Seven neutrons in the 0j15/2 shell with a schematic force: bounds on the lowest I = 5/2 level

Seven neutrons occupy one j = 15/2 orbit, a finite basis of 16 states. In MeV,
H = −3 n₀ + n₂ − 3 n₄ − 2 n₆ − n₈ − 3 n₁₀ + n₁₂,
where n_J counts the pairs of angular momentum J = 0, 2, …, 14. Bound E, the lowest of the 13 levels with total spin I = 5/2.

Bounds are rounded outwards (lower ones down, upper ones up), and the certificate's collected terms down. Gaps and percentages come from the printed numbers.

⟨H⟩ depends only on the mean n_J ≥ 0, so minimizing it under any conditions that every state obeys bounds E from below. There are 7·6/2 = 21 pairs, so E ≥ 21·(−3) = −63. Written as a sum over pairs, I² fixes X = 6 n₂ + 20 n₄ + 42 n₆ + 72 n₈ + 110 n₁₀ + 156 n₁₂ + 210 n₁₄ at I(I + 1) + 7·5·j(j + 1) = 35/4 + 8925/4 = 2240. These sum rules still give −63.00, at n₄ = 7/9 and n₁₀ = 182/9.

The square of the rank-k multipole operator (k = 2, …, 15) can't be negative. Recoupled into pairs, it is G_k = 7 + 2 Σ R_k(J) n_J ≥ 0, with R_k(J) = −16{15/2 15/2 J; 15/2 15/2 k} (a 6j symbol). With v particles unpaired (the seniority), the quasi-spin Casimir gives n₀ = (7 − v)(11 − v)/32. The levels divide into 1 with v = 3, 5 with v = 5 and 7 with v = 7, so n₀ ≤ 1.

Of these 15 inequalities the minimum violates five. Each step imposes the violated one that raises the bound most. Only the closest runners-up are named, and bounds come from the unrounded minima.
1. G₁₁ ≈ 7 − 2 n₀ + 1.0073 n₂ − 0.7545 n₄ + 0.5643 n₆ − 0.1978 n₈ − 0.6286 n₁₀ − 0.1167 n₁₂ − 0.0035 n₁₄ is −6.30 there. Imposing G₁₁ ≥ 0 gives E ≥ −52.63, at n₆ ≈ 4.10, n₁₀ ≈ 14.81 and n₁₄ ≈ 2.09. In its place, G₂ (which was −11) would give −54.41, G₁₀ (which was −5.8) would give −57.94 and G₆ (which was −5.3) would give −58.50.
2. G₁₀ = 7 + (1560090 n₀ − 747270 n₂ + 527850 n₄ − 449190 n₆ + 474810 n₈ − 515014 n₁₀ − 244902 n₁₂ − 12054 n₁₄)/780045 is −5.17 there. Imposing G₁₀ ≥ 0 gives E ≥ −47.16, at n₄ ≈ 2.91, n₆ ≈ 3.32, n₁₀ ≈ 10.60 and n₁₄ ≈ 4.18. In its place, G₆ (which was −2.5) would give −48.52 and G₂ (which was −5.2) would give −48.88.
3. G₆ = 7 + (125970 n₀ + 21242 n₂ − 55590 n₄ + 4802 n₆ + 39882 n₈ − 36270 n₁₀ + 16354 n₁₂ − 38870 n₁₄)/62985 is −4.00 there. Imposing G₆ ≥ 0 gives E ≥ −46.34, at n₀ ≈ 1.04, n₄ ≈ 0.803, n₆ ≈ 4.33, n₁₀ ≈ 10.71 and n₁₄ ≈ 4.11.
4. Imposing n₀ ≤ 1 gives E ≥ −46.31, at n₀ = 1, n₄ ≈ 0.798, n₆ ≈ 4.26, n₈ ≈ 0.126, n₁₀ ≈ 10.76 and n₁₄ ≈ 4.06.
Now all 15 hold. For a certificate, subtract the conditions with rounded multipliers, collect terms, and give all 21 pairs the lowest coefficient:
H ≥ H − 1.35 G₁₁ − 1.171 G₁₀ − 0.3898 G₆ − 0.7077 (1 − n₀) − 0.01417 (X − 2240)
≥ 10.6575 − 2.7139 n₀ + 0.5454 n₂ − 2.7132 n₄ − 2.7124 n₆ − 2.7129 n₈ − 2.7125 n₁₀ − 0.7866 n₁₂ − 2.7124 n₁₄
≥ 10.6575 − 21·2.7139 ≥ −46.34. The unrounded certificate, which isn't printed, proves the stronger −46.31.
Leaving out one group at a time, the linear program falls to −52.63 without the even-rank G_k, to −48.18 without the odd-rank G_k and to −46.34 without seniority.

Trial states in this sector bound E from above. The one of seniority 3, with n_J ≈ 1.00, 0.79, 1.24, 2.86, 4.06, 2.89, 4.33, 3.83, gives E ≤ −20.06. One of greatest G₂, with n_J ≈ 0.15, 1.81, 2.64, 2.93, 2.84, 2.27, 2.87, 5.48, gives E ≤ −19.21. The best I = 5/2 vector in 454 determinants (0.2 s), with n_J ≈ 0.23, 0.74, 1.50, 3.78, 2.80, 5.13, 2.83, 4.00, gives E ≤ −27.35. The best vector's excess of 18.99 MeV over −46.34 comes from the certificate's terms (multiplier times value in the unrounded state), led by 1.35·4.17 for G₁₁ (30%), 1.9273·2.83 for n₁₂ (29%), 1.171·2.96 for G₁₀ (18%), 3.2593·0.737 for n₂ (13%) and 0.3898·3.76 for G₆ (8%).

For O of the form a†a†a† (T1) or a†a†a (T2), the three-body terms of O†O + OO† ≥ 0 cancel, which leaves 40 matrix conditions on the n_J, of size ≤ 8. Step 4 violates 27, above all T2 at rank 19/2. That one implies −31 n₀ + 120 n₂ − 46 n₄ + 57 n₆ + 40 n₈ − 35 n₁₀ + 44 n₁₂ − 13 n₁₄ ≥ 0, where step 4 has −249, and this cut alone gives −41.18. With all 40, a minimum (uncertified) has n_J ≈ 0.49, 0.23, 1.12, 4.15, 1.97, 7.62, 1.39, 4.02.
conditions | E ≥ | gap | time
sum rules | −63.00 | 405% | <1 ms
linear program | −46.31 | 215% | 2 ms
+ T1 | −39.53 | 138% | 30 ms
+ T2 | −36.34 | 102% | 70 ms
Gaps to the upper bound are shares of the 8.80 MeV of binding below −18.55, the mean energy of all states. So −36.34 ≤ E ≤ −27.35 MeV, with the lower bound from the T2 row, whose own certificate isn't printed.

Adding ⟨H⟩ ≤ −27.35 and extremizing each n_J encloses its mean in the true lowest state.
J | linear program | + T1, T2
0 | 0.00 to 1.00 | 0.00 to 1.00
2 | 0.00 to 3.34 | 0.00 to 1.88
4 | 0.00 to 6.71 | 0.59 to 3.83
6 | 0.00 to 8.10 | 0.80 to 5.61
8 | 0.00 to 8.61 | 0.44 to 6.39
10 | 0.67 to 11.19 | 2.61 to 8.20
12 | 0.00 to 7.85 | 1.02 to 5.19
14 | 0.80 to 8.26 | 2.18 to 6.04